From DQ towards DQG, one inequality at a time: triplet SeO at 2 Å, (8e, 6o)

The bond is stretched from 1.64 to 2 Å. H is the Coulomb Hamiltonian of 8 electrons in the 6 natural orbitals of a ³A₂ CASSCF/def2-SVP solution, with 17 inner orbitals (10 a₁, 1 a₂, 3 b₁, 3 b₂) kept full. This finite model is defined by its integrals in double precision, and its lower bounds say nothing about the continuum.

Orbitals (C2v labels; main atomic weights):
1 (b₁), 2 (b₂): π; O 2p 51%, Se 4p 49%
3 (a₁): σ; O 2p 62%, Se 4p 36%
4 (b₁), 5 (b₂): π*; Se 4p 51%, O 2p 49%
6 (a₁): σ*; Se 4p 58%, O 2p 33%

The determinant Φ with occupations |222110⟩ and unpaired spins up lies at −2474.1777 hartree. E is H's lowest triplet eigenvalue, in millihartree (mEh) from there, and −E will be called the correlation energy. Starting from the DQ lower bound, how much does each short violated inequality of type G buy?

Energy bounds are rounded outwards (lower ones down, upper ones up). The gaps and percentages that follow come from the printed numbers.

⟨H⟩ is linear in the one- and two-electron density matrices (the moments), so its minimum under conditions that every state obeys is a lower bound, here certified in interval arithmetic. The minimizing moments are called the optimum. With annihilators a, occupations n = a†a and their total N, ⟨B†B⟩ ≥ 0 for any linear combination B of monomials aa (D), a†a† (Q) or a†a (G). With S_z = S = 1, the sum rules are ⟨X(N↑ − 5)⟩ = ⟨X(N↓ − 3)⟩ = ⟨XS₊⟩ = 0 for X = 1 or a†a.

Full CI (28 ³A₂ functions) gives a state Ψ with the leading weights |222110⟩ 0.846, |112220⟩ 0.073, |121211⟩ 0.022, |211121⟩ 0.022, |220112⟩ 0.020, |110222⟩ 0.013 and occupations 1.890, 1.890, 1.887, 1.109, 1.109, 0.116. Ψ proves E ≤ −134.02 and is numerically exact, so a lower bound's gap to that is its own slack. DQ gives E ≥ −537.9, a gap of 301% of the correlation energy, and DQG gives E ≥ −140.86 (5.1%, in 0.3 s). Each step below finds a few monomials that expose a violation in the last optimum, imposes the condition on all their combinations (a small block of its matrix), and minimizes again. Progress is given as a share of the way from DQ to DQG. Moments are uncertified, and those of the DQ optimum include the occupations 1.734, 1.734, 1.469, 1.265, 1.265, 0.534.

Step 1. The optimum violates G on orbitals 1, 2 [π], 3 [σ], 4, 5 [π*] and 6 [σ*]. Take B₁ = a†₅↓a₂↓, B₂ = a†₁↓a₄↓ and B₃ = a†₃↓a₆↓.
rounded mean of | Ψ | DQ
B₁†B₁ = n₂↓(1−n₅↓) = n₂↓ − n₂↓n₅↓ | 0.889 | 0.734
B₂†B₂ = (1−n₁↓)n₄↓ = n₄↓ − n₁↓n₄↓ | 0.107 | 0.266
B₃†B₃ = (1−n₃↓)n₆↓ = n₆↓ − n₃↓n₆↓ | 0.051 | 0.266
B₁†B₂ = a†₂↓a₅↓a†₁↓a₄↓ = a†₁↓a†₂↓a₅↓a₄↓ | 0.265 | 0.442
B₁†B₃ = a†₂↓a₅↓a†₃↓a₆↓ = a†₂↓a†₃↓a₆↓a₅↓ | 0.097 | 0.440
B₂†B₃ = a†₄↓a₁↓a†₃↓a₆↓ = −a†₃↓a†₄↓a₆↓a₁↓ | 0.040 | 0.000
For B = B₁ − B₂ − B₃, the last column gives ⟨B†B⟩ = 0.734 + 0.266 + 0.266 − 2×0.442 − 2×0.440 + 2×0.000 = −0.498, against 0.403 in Ψ. Then E ≥ −526.9, up by 11.0, and 2.8% of the way.

Step 2. The optimum violates G on orbitals 1, 2 [π], 3 [σ], 4, 5 [π*] and 6 [σ*]. Take B₁ = a†₆↑a₃↑, B₂ = a†₂↓a₅↓ and B₃ = a†₁↓a₄↓.
rounded mean of | Ψ | after step 1
B₁†B₁ = n₃↑(1−n₆↑) = n₃↑ − n₃↑n₆↑ | 0.936 | 0.717
B₂†B₂ = (1−n₂↓)n₅↓ = n₅↓ − n₂↓n₅↓ | 0.107 | 0.307
B₃†B₃ = (1−n₁↓)n₄↓ = n₄↓ − n₁↓n₄↓ | 0.107 | 0.278
B₁†B₂ = a†₃↑a₆↑a†₂↓a₅↓ = a†₂↓a†₃↑a₆↑a₅↓ | 0.107 | 0.418
B₁†B₃ = a†₃↑a₆↑a†₁↓a₄↓ = a†₁↓a†₃↑a₆↑a₄↓ | −0.107 | −0.445
B₂†B₃ = a†₅↓a₂↓a†₁↓a₄↓ = −a†₁↓a†₅↓a₄↓a₂↓ | −0.020 | 0.132
For B = B₁ − B₂ + B₃, the last column gives ⟨B†B⟩ = 0.717 + 0.307 + 0.278 − 2×0.418 − 2×0.445 − 2×0.132 = −0.688, against 0.762 in Ψ. Then E ≥ −519.6, up by 7.3, and 4.6% of the way.

Step 3. The optimum violates G on orbitals 1 [π], 3 [σ], 4 [π*] and 6 [σ*]. Take B₁ = a†₆↓a₃↓, B₂ = a†₁↓a₄↓ and B₃ = a†₃↑a₆↑.
rounded mean of | Ψ | after step 2
B₁†B₁ = n₃↓(1−n₆↓) = n₃↓ − n₃↓n₆↓ | 0.941 | 0.725
B₂†B₂ = (1−n₁↓)n₄↓ = n₄↓ − n₁↓n₄↓ | 0.107 | 0.348
B₃†B₃ = (1−n₃↑)n₆↑ = n₆↑ − n₃↑n₆↑ | 0.056 | 0.274
B₁†B₂ = a†₃↓a₆↓a†₁↓a₄↓ = a†₁↓a†₃↓a₆↓a₄↓ | −0.097 | −0.407
B₁†B₃ = a†₃↓a₆↓a†₃↑a₆↑ = a†₃↑a†₃↓a₆↓a₆↑ | −0.162 | −0.432
B₂†B₃ = a†₄↓a₁↓a†₃↑a₆↑ = −a†₃↑a†₄↓a₆↑a₁↓ | 0.042 | −0.135
For B = B₁ + B₂ + B₃, the last column gives ⟨B†B⟩ = 0.725 + 0.348 + 0.274 − 2×0.407 − 2×0.432 − 2×0.135 = −0.601, against 0.670 in Ψ. Then E ≥ −505.8, up by 13.8, and 8.1% of the way.

Step 4. The optimum violates G on orbitals 1, 2 [π], 3 [σ], 4, 5 [π*] and 6 [σ*]. Take B₁ = a†₄↓a₁↓, B₂ = a†₂↓a₅↓ and B₃ = a†₃↑a₆↑.
rounded mean of | Ψ | after step 3
B₁†B₁ = n₁↓(1−n₄↓) = n₁↓ − n₁↓n₄↓ | 0.889 | 0.620
B₂†B₂ = (1−n₂↓)n₅↓ = n₅↓ − n₂↓n₅↓ | 0.107 | 0.417
B₃†B₃ = (1−n₃↑)n₆↑ = n₆↑ − n₃↑n₆↑ | 0.056 | 0.232
B₁†B₂ = a†₁↓a₄↓a†₂↓a₅↓ = a†₁↓a†₂↓a₅↓a₄↓ | 0.265 | 0.324
B₁†B₃ = a†₁↓a₄↓a†₃↑a₆↑ = a†₁↓a†₃↑a₆↑a₄↓ | −0.107 | −0.318
B₂†B₃ = a†₅↓a₂↓a†₃↑a₆↑ = −a†₃↑a†₅↓a₆↑a₂↓ | −0.042 | 0.245
For B = B₁ − B₂ + B₃, the last column gives ⟨B†B⟩ = 0.620 + 0.417 + 0.232 − 2×0.324 − 2×0.318 − 2×0.245 = −0.505, against 0.392 in Ψ. Then E ≥ −498.6, up by 7.2, and 9.9% of the way.

Step 5. The optimum violates G on orbitals 2 [π], 3 [σ], 5 [π*] and 6 [σ*]. Take B₁ = a†₆↑a₅↓ and B₂ = a†₃↑a₂↓.
rounded mean of | Ψ | after step 4
B₁†B₁ = n₅↓(1−n₆↑) = n₅↓ − n₅↓n₆↑ | 0.082 | 0.053
B₂†B₂ = n₂↓(1−n₃↑) = n₂↓ − n₂↓n₃↑ | 0.032 | 0.018
B₁†B₂ = a†₅↓a₆↑a†₃↑a₂↓ = a†₃↑a†₅↓a₆↑a₂↓ | 0.042 | −0.153
In the last column the cross term's size exceeds the Cauchy–Schwarz limit √(0.053×0.018) = 0.031. For B = B₁ + B₂, ⟨B†B⟩ = 0.053 + 0.018 − 2×0.153 = −0.235, against 0.198 in Ψ. Then E ≥ −495.5, up by 3.1, and 11% of the way.

Step 6. The optimum violates G on orbitals 1, 2 [π] and 4, 5 [π*]. Take B₁ = a†₅↑a₄↓ and B₂ = a†₂↑a₁↓.
rounded mean of | Ψ | after step 5
B₁†B₁ = n₄↓(1−n₅↑) = n₄↓ − n₄↓n₅↑ | 0.001 | 0.033
B₂†B₂ = n₁↓(1−n₂↑) = n₁↓ − n₁↓n₂↑ | 0.003 | 0.017
B₁†B₂ = a†₄↓a₅↑a†₂↑a₁↓ = a†₂↑a†₄↓a₅↑a₁↓ | −0.001 | −0.114
In the last column the cross term's size exceeds the Cauchy–Schwarz limit √(0.033×0.017) = 0.024. For B = B₁ + B₂, ⟨B†B⟩ = 0.033 + 0.017 − 2×0.114 = −0.178, against 0.002 in Ψ. Then E ≥ −495.2, up by 0.3, and 11% of the way.

Step 7. The optimum violates G on orbitals 5 [π*] and 6 [σ*]. Take B₁ = a†₆↑a₅↓ and B₂ = a†₅↑a₆↓.
rounded mean of | Ψ | after step 6
B₁†B₁ = n₅↓(1−n₆↑) = n₅↓ − n₅↓n₆↑ | 0.082 | 0.134
B₂†B₂ = (1−n₅↑)n₆↓ = n₆↓ − n₅↑n₆↓ | 0.000 | −0.015
B₁†B₂ = a†₅↓a₆↑a†₅↑a₆↓ = −a†₅↑a†₅↓a₆↓a₆↑ | −0.002 | 0.113
The last column's −0.015 for B₂ is already impossible, and the cross term makes it worse. For B = B₁ − B₂, ⟨B†B⟩ = 0.134 − 0.015 − 2×0.113 = −0.107, against 0.086 in Ψ. Then E ≥ −495.0, up by 0.2, and 11% of the way.

Step 8. The optimum violates G on orbitals 4 [π*] and 6 [σ*]. Take B₁ = a†₆↑a₄↓ and B₂ = a†₄↑a₆↓.
rounded mean of | Ψ | after step 7
B₁†B₁ = n₄↓(1−n₆↑) = n₄↓ − n₄↓n₆↑ | 0.082 | 0.127
B₂†B₂ = (1−n₄↑)n₆↓ = n₆↓ − n₄↑n₆↓ | 0.000 | 0.046
B₁†B₂ = a†₄↓a₆↑a†₄↑a₆↓ = −a†₄↑a†₄↓a₆↓a₆↑ | −0.002 | 0.142
For B = B₁ − B₂, the last column gives ⟨B†B⟩ = 0.127 + 0.046 − 2×0.142 = −0.111, against 0.086 in Ψ. Then E ≥ −494.8, up by 0.2, and 11% of the way.

Step 9. The optimum violates G on orbitals 1, 2 [π], 3 [σ], 4, 5 [π*] and 6 [σ*]. Take B₁ = a†₄↓a₁↓, B₂ = a†₂↓a₅↓ and B₃ = a†₃↓a₆↓.
rounded mean of | Ψ | after step 8
B₁†B₁ = n₁↓(1−n₄↓) = n₁↓ − n₁↓n₄↓ | 0.889 | 0.585
B₂†B₂ = (1−n₂↓)n₅↓ = n₅↓ − n₂↓n₅↓ | 0.107 | 0.417
B₃†B₃ = (1−n₃↓)n₆↓ = n₆↓ − n₃↓n₆↓ | 0.051 | 0.278
B₁†B₂ = a†₁↓a₄↓a†₂↓a₅↓ = a†₁↓a†₂↓a₅↓a₄↓ | 0.265 | 0.256
B₁†B₃ = a†₁↓a₄↓a†₃↓a₆↓ = a†₁↓a†₃↓a₆↓a₄↓ | −0.097 | −0.299
B₂†B₃ = a†₅↓a₂↓a†₃↓a₆↓ = −a†₃↓a†₅↓a₆↓a₂↓ | −0.040 | 0.217
For B = B₁ − B₂ + B₃, the last column gives ⟨B†B⟩ = 0.585 + 0.417 + 0.278 − 2×0.256 − 2×0.299 − 2×0.217 = −0.264, against 0.403 in Ψ. Then E ≥ −492.1, up by 2.7, and 12% of the way.

Step 10. The optimum violates G on orbitals 1, 2 [π], 3 [σ], 4, 5 [π*] and 6 [σ*]. Take B₁ = a†₂↓a₅↓, B₂ = a†₁↓a₄↓ and B₃ = a†₃↓a₆↓.
rounded mean of | Ψ | after step 9
B₁†B₁ = (1−n₂↓)n₅↓ = n₅↓ − n₂↓n₅↓ | 0.107 | 0.455
B₂†B₂ = (1−n₁↓)n₄↓ = n₄↓ − n₁↓n₄↓ | 0.107 | 0.454
B₃†B₃ = (1−n₃↓)n₆↓ = n₆↓ − n₃↓n₆↓ | 0.051 | 0.291
B₁†B₂ = a†₅↓a₂↓a†₁↓a₄↓ = −a†₁↓a†₅↓a₄↓a₂↓ | −0.020 | 0.341
B₁†B₃ = a†₅↓a₂↓a†₃↓a₆↓ = −a†₃↓a†₅↓a₆↓a₂↓ | −0.040 | 0.213
B₂†B₃ = a†₄↓a₁↓a†₃↓a₆↓ = −a†₃↓a†₄↓a₆↓a₁↓ | 0.040 | −0.212
For B = B₁ − B₂ − B₃, the last column gives ⟨B†B⟩ = 0.455 + 0.454 + 0.291 − 2×0.341 − 2×0.213 − 2×0.212 = −0.332, against 0.465 in Ψ. Then E ≥ −488.3, up by 3.8, and 12% of the way.

Some later steps, taken in the same way:
step | type | the block's lowest eigenvalue | E ≥ | of the way | gap over −E
15 | G | −0.047 | −472.7 | 16% | 253%
20 | G | −0.039 | −471.7 | 17% | 252%
30 | G | −0.021 | −469.1 | 17% | 250%
40 | G | −0.018 | −467.9 | 18% | 249%

At step 10, withdrawing the block of step 1, 2, 3, 4, 5, 6, 7, 8, 9 or 10 would cost 14.0, 14.7, 18.1, 2.1, 2.6, 0.1, under 0.1, under 0.1, 6.3 or 3.8 mEh. After step 40, the whole matrix still has an eigenvalue of −0.78 in G.